Testing eight moments of three qubits

X, Y, Z are Pauli matrices. Does any state have these means?
  (a) ⟨X₂X₃⟩ = 0.7, ⟨X₂Z₃⟩ = −0.6, ⟨Y₂Y₃⟩ = −0.7, ⟨Z₂X₃⟩ = 0.7, ⟨Z₂Z₃⟩ = 0.5, ⟨X₁X₂Z₃⟩ = −0.7, ⟨X₁Y₂Y₃⟩ = −0.5, ⟨X₁Z₂X₃⟩ = 0.5
  (b) ⟨X₂X₃⟩ = −0.3, ⟨X₂Z₃⟩ = 0.8, ⟨Y₂Y₃⟩ = 0.1, ⟨Z₂X₃⟩ = −0.1, ⟨Z₂Z₃⟩ = 0.8, ⟨X₁X₂Z₃⟩ = 0.6, ⟨X₁Y₂Y₃⟩ = 0.3, ⟨X₁Z₂X₃⟩ = 0.1
  (c) ⟨X₂X₃⟩ = 0.2, ⟨X₂Z₃⟩ = 0.7, ⟨Y₂Y₃⟩ = −0.2, ⟨Z₂X₃⟩ = −0.4, ⟨Z₂Z₃⟩ = 0.9, ⟨X₁X₂Z₃⟩ = 0.2, ⟨X₁Y₂Y₃⟩ = −0.6, ⟨X₁Z₂X₃⟩ = −0.5
  (d) ⟨X₂X₃⟩ = 0.7, ⟨X₂Z₃⟩ = 0.3, ⟨Y₂Y₃⟩ = −0.6, ⟨Z₂X₃⟩ = −0.5, ⟨Z₂Z₃⟩ = 0.8, ⟨X₁X₂Z₃⟩ = −0.5, ⟨X₁Y₂Y₃⟩ = 0.9, ⟨X₁Z₂X₃⟩ = 0.5

(a) For A = x₁·X₂ + x₂·X₁Z₂ + x₃·X₃ + x₄·iY₂Z₃ + x₅·iX₂Y₃ with real x, every state has ⟨A†A⟩ = xᵀMx ≥ 0. Here Mᵢⱼ is the real part of ⟨Oᵢ†Oⱼ⟩, for the operators O in A:
  M₁₁ = 1; M₁₂ = 0; M₁₃ = ⟨X₂X₃⟩; M₁₄ = −⟨Z₂Z₃⟩; M₁₅ = 0
  M₂₂ = 1; M₂₃ = ⟨X₁Z₂X₃⟩; M₂₄ = ⟨X₁X₂Z₃⟩; M₂₅ = −⟨X₁Y₂Y₃⟩
  M₃₃ = 1; M₃₄ = ⟨Y₂Y₃⟩; M₃₅ = −⟨X₂Z₃⟩
  M₄₄ = 1; M₄₅ = −⟨Z₂X₃⟩
  M₅₅ = 1
With the given numbers, M = [[1, 0, 0.7, −0.5, 0], [0, 1, 0.5, −0.7, 0.5], [0.7, 0.5, 1, −0.7, 0.6], [−0.5, −0.7, −0.7, 1, −0.7], [0, 0.5, 0.6, −0.7, 1]]. No principal 2 × 2 minor is negative. Completing squares,
  10xᵀMx = (1/10)(10x₁ + 7x₃ − 5x₄)² + (1/10)(10x₂ + 5x₃ − 7x₄ + 5x₅)² + (1/260)(26x₃ + 35x₅)² + (1/260)(26x₄ − 35x₅)² − (25/13)x₅².

The squared forms are independent, so a negative coefficient makes xᵀMx negative for some x, and no state has these means. For example, A = 2X₂ + X₁Z₂ − 2X₃ + 2iY₂Z₃ + 2iX₂Y₃ demands 17 − 8⟨X₂X₃⟩ − 8⟨Z₂Z₃⟩ − 4⟨X₁Z₂X₃⟩ + 4⟨X₁X₂Z₃⟩ − 4⟨X₁Y₂Y₃⟩ − 8⟨Y₂Y₃⟩ + 8⟨X₂Z₃⟩ − 8⟨Z₂X₃⟩ ≥ 0, but 17 − 8·0.7 − 8·0.5 − 4·0.5 + 4·(−0.7) − 4·(−0.5) − 8·(−0.7) + 8·(−0.6) − 8·0.7 = −0.2.

(b) With the given numbers, M = [[1, 0, −0.3, −0.8, 0], [0, 1, 0.1, 0.6, −0.3], [−0.3, 0.1, 1, 0.1, −0.8], [−0.8, 0.6, 0.1, 1, 0.1], [0, −0.3, −0.8, 0.1, 1]]. Completing squares,
  10xᵀMx = (1/10)(10x₁ − 3x₃ − 8x₄)² + (1/10)(10x₂ + x₃ + 6x₄ − 3x₅)² + (7/130)(−11x₃ + 4x₄ + 13x₅)² + (1/41990)(323x₃ + 48x₄)² − (296/323)x₄².

No state has these means: A = 2X₂ − 2X₁Z₂ + 3iY₂Z₃ − iX₂Y₃ demands 18 − 12⟨Z₂Z₃⟩ − 12⟨X₁X₂Z₃⟩ − 4⟨X₁Y₂Y₃⟩ + 6⟨Z₂X₃⟩ ≥ 0, but 18 − 12·0.8 − 12·0.6 − 4·0.3 + 6·(−0.1) = −0.6.

(c) With the given numbers, M = [[1, 0, 0.2, −0.9, 0], [0, 1, −0.5, 0.2, 0.6], [0.2, −0.5, 1, −0.2, −0.7], [−0.9, 0.2, −0.2, 1, 0.4], [0, 0.6, −0.7, 0.4, 1]]. Completing squares,
  10xᵀMx = (1/10)(10x₁ + 2x₃ − 9x₄)² + (1/10)(10x₂ − 5x₃ + 2x₄ + 6x₅)² + (1/150)(8x₃ + 15x₄ + 28x₅)² + (2/825)(−103x₃ + 22x₅)² − (419/22)x₃².

No state has these means: A = 2X₂ − X₃ + 2iY₂Z₃ − iX₂Y₃ demands 10 − 4⟨X₂X₃⟩ − 8⟨Z₂Z₃⟩ − 4⟨Y₂Y₃⟩ − 2⟨X₂Z₃⟩ + 4⟨Z₂X₃⟩ ≥ 0, but 10 − 4·0.2 − 8·0.9 − 4·(−0.2) − 2·0.7 + 4·(−0.4) = −0.2.

(d) With the given numbers, M = [[1, 0, 0.7, −0.8, 0], [0, 1, 0.5, −0.5, −0.9], [0.7, 0.5, 1, −0.6, −0.3], [−0.8, −0.5, −0.6, 1, 0.5], [0, −0.9, −0.3, 0.5, 1]]. Completing squares,
  10xᵀMx = (1/10)(10x₁ + 7x₃ − 8x₄)² + (1/10)(10x₂ + 5x₃ − 5x₄ − 9x₅)² + (1/110)(21x₃ + 11x₄ + 5x₅)² + (1/1265)(15x₃ + 46x₅)² − (73/46)x₃².

No state has these means: A = 4X₂ + 3X₁Z₂ − 2X₃ + 3iY₂Z₃ + iX₂Y₃ demands 39 − 16⟨X₂X₃⟩ − 24⟨Z₂Z₃⟩ − 12⟨X₁Z₂X₃⟩ + 18⟨X₁X₂Z₃⟩ − 6⟨X₁Y₂Y₃⟩ − 12⟨Y₂Y₃⟩ + 4⟨X₂Z₃⟩ − 6⟨Z₂X₃⟩ ≥ 0, but 39 − 16·0.7 − 24·0.8 − 12·0.5 + 18·(−0.5) − 6·0.9 − 12·(−0.6) + 4·0.3 − 6·(−0.5) = −0.4.